Bounds on ground-state correlations in the infinite-U Hubbard model on the chain at n = 2/3

Spin-½ electrons move on an infinite one-dimensional lattice, and the operators c are projected so that no site is doubly occupied. The bonds are j–(j+1). Each site has two bonds.

  H = −Σ_bonds t T_ij,

with T_ij = Σ_σ (c†_iσ c_jσ + h.c.) and n_i = n_i↑ + n_i↓. Here t = 1. There are n = 2/3 electrons per site, and e is the ground-state energy per site. What can be proved about ⟨S_0·S_1⟩ and ⟨T_01⟩, with S_i the spin at i, and about other local means, in any ground state averaged over the translations and point symmetries of H?

Bounds and proved ranges are rounded outwards (lower ends down, upper ends up), and a tiny safety margin can shift even round values. Percentages and ratios come from the printed numbers.

Averaging also over spin rotations changes none of the means bounded here. The state's expectation values (moments) have the given density, and obey four more kinds of constraint. Minimizing and maximizing a mean over all symmetric moments that do so is a semidefinite program, whose dual certifies the range.

Positivity: ⟨O†O⟩ ≥ 0 for every O on one bond, and for all linear combinations of the following. Operators are taken from windows: those of radius 0 to 15, counted in bonds, around the sites 0 1 2 3 4 5 6 7 hold 8, 10, 12, 14, …, 36 and 38 sites. The largest supplies c_i. That of radius 6 supplies S_i; n_i; c†_i c_j; c_i c_j; ñ_i c_j; S_i c_j. Here a pair i, j is a bond; ñ_i = n_i − 2/3. Adjoints and all spin components are included. Positivity is also imposed for all O on the sites 0 1 2 3 4. These involve 764 moments and give e ≥ −0.55601.

Energy: a ground state lies below every trial state. Uncorrelated sites, filled at random, have energy 0. A Fermi sea with one fixed spin direction on each site (a net spin of 0.33 per site) gives e ≤ −0.55132. Matrix-product states of bond dimension 16 and 40 give e ≤ −0.55126 and −0.55132. So the moments' energy is held below −0.55132.

Stationarity: ⟨[H, O]⟩ = 0 for every number-conserving O. A search among O of low degree gave four independent equations with no new moments, raising the bound to −0.55594.

Stability: the state is a ground state of H − μN for some chemical potential μ, so ⟨O†[H − μN, O]⟩ ≥ 0. This is imposed for linear combinations of one-site operators from the window of radius 6. Since μ is unknown, they have to conserve N. For Hermitian O it is the sum rule ⟨[O, [H, O]]⟩ ≥ 0:
  O = n_0 gives 2⟨T_01⟩ ≥ 0.

The table has the proved ranges as constraints are added, and then as some are weakened again.
constraints | ⟨S_0·S_1⟩ | ⟨T_01⟩ | seconds
single bonds and energy | −0.294 to 0.098 | 0.5513 to 0.6667 | <0.1
positivity and energy | −0.196 to 0.095 | 0.5513 to 0.5561 | 7
+ stationarity | −0.187 to 0.094 | 0.5513 to 0.5560 | 7
+ stability | −0.187 to 0.094 | 0.5513 to 0.5560 | 7
no energy ceiling | −0.312 to 0.167 | −0.0001 to 0.5560 | 5
no energy ceiling and no stability | −0.312 to 0.167 | −0.5560 to 0.5560 | 6
For ⟨S_0·S_1⟩, stationarity narrows the range by 3.4%. With no ceiling it is 1.7 times as wide. For ⟨T_01⟩, stationarity narrows the range by 2.1%. With no ceiling it is 118 times as wide, and there stability cuts 50% of the range.

With all constraints, the proved ranges are these, beside uncertified values.
mean | bonds apart | proved range | best trial state | mean field
⟨T_01⟩ | 1 | 0.5513 to 0.5560 | 0.5513 | 0.5513
⟨T_02⟩ | 2 | −0.307 to 0.261 | 0.060 | −0.276
⟨T_03⟩ | 3 | −0.281 to 0.175 | 0.002 | 0.000
⟨T_04⟩ | 4 | −0.326 to 0.322 | 0.00001 | 0.138
⟨S_0·S_1⟩ | 1 | −0.187 to 0.094 | −0.092 | 0.092
⟨S_0·S_2⟩ | 2 | −0.175 to 0.109 | −0.026 | 0.106
⟨S_0·S_3⟩ | 3 | −0.309 to 0.114 | 0.067 | 0.111
⟨S_0·S_4⟩ | 4 | −0.328 to 0.118 | −0.035 | 0.110
⟨n_0 n_1⟩ | 1 | 0.362 to 0.374 | 0.368 | 0.368
⟨n_0 n_2⟩ | 2 | 0.417 to 0.436 | 0.425 | 0.425
⟨n_0 n_3⟩ | 3 | 0.434 to 0.456 | 0.444 | 0.444
⟨n_0 n_4⟩ | 4 | 0.406 to 0.471 | 0.440 | 0.440

The sign of the spin correlation is left open for ⟨S_0·S_1⟩, ⟨S_0·S_2⟩, ⟨S_0·S_3⟩ and ⟨S_0·S_4⟩. The ranges exclude none of the mean-field values. The energy itself is known to 0.84% of the 0.55132 gained over the uncorrelated sites: −0.55594 ≤ e ≤ −0.55132.